A moment bootstrap for the t–J model on the dimerized zigzag ladder at n = 5/8

Spin-½ electrons move on an infinite one-dimensional lattice with sites A and B in each cell, and the operators c are projected so that no site is doubly occupied. Each cell's bonds, with the far end's cell offset in brackets, are of three types:
  α (strong): A–B, with t = 1, J = 0.3
  β (weak): B–A(1), with t = 0.5, J = 0.07
  γ (second neighbours): A–A(1), B–B(1), with t = −0.3, J = 0.03
Each site has four bonds.

  H = Σ_bonds [−t T_ij + J(S_i·S_j − (1/4) n_i n_j)],

with T_ij = Σ_σ (c†_iσ c_jσ + h.c.), n_i = n_i↑ + n_i↓ and S_i the spin at i. There are n = 5/8 electrons per site, or 5/4 per cell, and e is the ground-state energy per site. Which families of operators raise the lower bound on e most?

Bounds on e are rounded outwards (lower ones down, upper ones up). Gaps and percentages come from the rounded bounds.

For any operators O_a, the matrix ⟨O_a† O_b⟩ is positive semidefinite. The expectation values (moments) of a ground state averaged over the symmetries of H obey this. So the least energy of all symmetric moments that do, and that have the given density, is a lower bound, which a sum of squares certifies. Sites are named by position, so B1 is site B of cell 1. The equation of motion
  [c↑(A1), H] = 0.3 [c↑(A0) + c↑(A2)] − 0.5 c↑(B0) − c↑(B1) − 0.0075 [n(A0) + n(A2)] c↑(A1) + 0.015([S(A0) + S(A2)]·σ c(A1))↑ − 0.15 n(A1) [c↑(A0) + c↑(A2)] + 0.3(S(A1)·σ [c(A0) + c(A2)])↑ − 0.0175 n(B0) c↑(A1) + 0.035(S(B0)·σ c(A1))↑ + 0.25 n(A1) c↑(B0) − 0.5(S(A1)·σ c(B0))↑ − 0.075 n(B1) c↑(A1) + 0.15(S(B1)·σ c(A1))↑ + 0.5 n(A1) c↑(B1) − (S(A1)·σ c(B1))↑
suggests which O to try, with σ the Pauli matrices.

Positive density matrices on single bonds, kept throughout, give e ≥ −0.8413. At that optimum the amplitudes g = ⟨c†_i↑ c_j↑⟩ around a site have Σg² = 4 × 0.188² ≈ 0.141, within Pauli's limit ⟨n↑⟩(1 − ⟨n↑⟩) = 0.313 × 0.687 ≈ 0.215. Operators are taken from windows: those of radius 0 to 2, counted in bonds, around the site A0 hold 1, 5 and 9 sites. Taking as O every c_i and c†_i in the largest window gives −0.6774. That optimum has Σg² = 0.1875² + 0.1419² + 2 × 0.0809² ≈ 0.068. The site is empty, spin up or spin down with probabilities 0.375, 0.3125 and 0.3125, and Cauchy–Schwarz limits Σg² to 0.375 × 0.3125 ≈ 0.117. With windows of radius 0, 1 and 2 this bound is −0.8413, −0.7012 and −0.6774.

Upper bounds come from trial states. Uncorrelated sites, filled at random, have energy −43/2048. A Fermi sea with one fixed spin direction on each site (a net spin of 0.31 per site) gives e ≤ −0.5259. Matrix-product states of bond dimension 16 and 40 give e ≤ −0.5258 and −0.5259, the last with Sᶻ = 5/8 per cell. A gap is the distance from a lower bound to −0.5259, relative to the energy −43/2048 + 0.5259 ≈ 0.5049 gained over the uncorrelated sites.

Each round now tries every remaining family and keeps the best. One-site operators fill the window of radius 2, and the others that of radius 1, which has 7 bonds. Here a pair i, j is a bond; a triple i, j, k is any three connected sites; l is two bonds from i; ñ_i = n_i − 2/3. Adjoints and all spin components are included. The 4-site ρ is the density matrix of the sites A0 B0 A1 B1. A ground state also has ⟨[H, O]⟩ = 0, which is tried for number-conserving O of low degree whose equation needs no new moments. Trials above a size limit were skipped. Each entry is the rise of the rounded lower bound, in percent of the distance 0.1515 from −0.6774 to the upper bound, and 0 stands for anything under 0.05.
family | new moments at first | round 1 | round 2 | round 3 | round 4 | round 5 | round 6
{n_i, S_i, c†_i c_j} | 86 | 67.6 | 1.6 | 0.9 | 0.2 | 0.1 | 0
c_i c_j | 26 | 10.7 | 1.2 | 0.4 | 0 | 0 | 0
ñ_i c_j | 59 | 27.7 | 2.6 | 1.7 | kept | kept | kept
S_i c_j | 87 | 79.9 | kept | kept | kept | kept | kept
S_i S_j | 24 | 2.4 | 0 | 0 | 0 | 0 | 0
c†_i c_j c_k | 312 | 29.7 | 5.9 | kept | kept | kept | kept
ñ_i ñ_j c_k | 114 | 29.1 | 2.4 | 1.5 | not tried | not tried | not tried
c_i c_j c_k | 188 | 0 | 0.3 | 1.1 | 0.1 | 0.1 | 0
ñ_i c_l | 36 | 0.9 | 0.1 | 0.5 | 0.2 | 0.2 | 0.1
S_i c_l | 45 | 3.6 | 1.1 | 0.8 | 0.3 | 0.3 | kept
S_i S_l | 11 | 0 | 0 | 0 | 0 | 0 | 0
4-site ρ | 54 | 77.3 | 3.0 | 0.7 | 0 | 0 | 0
⟨[H, O]⟩ = 0 | 0 | no equations | no equations | 0.2 | 0.4 | kept | kept
Once c†_i c_j c_k is in, the gain from c_i c_j c_k grows from 0.3% to 1.1%. Most of what 4-site ρ offered in round 1 is also supplied by S_i c_j. Most of what {n_i, S_i, c†_i c_j} offered in round 1 is also supplied by S_i c_j.

In the ladder each row adds to those above it. The last columns are some uncertified means at one optimum. Sums and limits use their unrounded values.
added | moments | largest matrix | seconds for this solve alone | lower bound | gap | T_ij on α | S_i·S_j on α | T_ij on β | T_ij on γ | S_i·S_j on γ | Σg² | its Cauchy–Schwarz limit
bonds only | 10 | 2 | <0.1 | −0.8413 | 62% | 0.750 | −0.188 | 0.750 | −0.750 | −0.188 | 0.141 | 0.117
c_i | 19 | 9 | <0.1 | −0.6774 | 30% | 0.750 | −0.188 | 0.568 | −0.324 | −0.347 | 0.068 | 0.117
S_i c_j | 106 | 23 | <0.1 | −0.5564 | 6.0% | 0.694 | 0.032 | 0.498 | −0.265 | 0.071 | 0.054 | 0.117
c†_i c_j c_k | 375 | 71 | 0.4 | −0.5475 | 4.3% | 0.688 | 0.037 | 0.493 | −0.248 | 0.047 | 0.052 | 0.117
ñ_i c_j | 418 | 85 | 0.5 | −0.5449 | 3.8% | 0.686 | 0.042 | 0.491 | −0.245 | 0.049 | 0.052 | 0.117
⟨[H, O]⟩ = 0 | 418 | 85 | 0.4 | −0.5443 | 3.6% | 0.696 | 0.048 | 0.470 | −0.248 | 0.057 | 0.052 | 0.117
S_i c_l | 433 | 91 | 0.5 | −0.5438 | 3.5% | 0.696 | 0.049 | 0.471 | −0.246 | 0.060 | 0.052 | 0.117
ñ_i c_l | 444 | 97 | 0.7 | −0.5437 | 3.5% | 0.696 | 0.050 | 0.471 | −0.246 | 0.061 | 0.052 | 0.117
A spin with four neighbours has Σ_j S_i·S_j ≥ −1.5. In the row 'c_i', a site holds a spin with probability 0.625, which allows −0.938, yet the sum is −1.138. The later rows respect this to 0.01.

From the bound −0.5437 after round 6, leaving out S_i c_j costs 0.0443; c_i costs 0.0113; c†_i c_j c_k costs 0.0049; ñ_i c_j costs 0.0017; ⟨[H, O]⟩ = 0 costs 0.0005; S_i c_l costs 0.0003; ñ_i c_l costs 0.0001.

The gap 0.0178 of the best bound splits among the terms of H by the difference of their uncertified means:
term | coefficient per site | mean in the bound | in the best trial state | part of the gap
T_ij on α bonds | −0.5 | 0.69623 | 0.69874 | −0.00126
S_i·S_j on α bonds | 0.15 | 0.05021 | 0.06714 | 0.00254
T_ij on β bonds | −0.25 | 0.47114 | 0.43619 | 0.00874
S_i·S_j on β bonds | 0.035 | 0.07116 | 0.08577 | 0.00051
T_ij on γ bonds | 0.3 | −0.24601 | −0.22508 | 0.00628
S_i·S_j on γ bonds | 0.03 | 0.06141 | 0.09449 | 0.00099
Three smaller terms, not listed, make up −0.00012. These approximate parts add up to 0.01768.

Result: −0.5437 ≤ e ≤ −0.5259, a gap of 3.5%.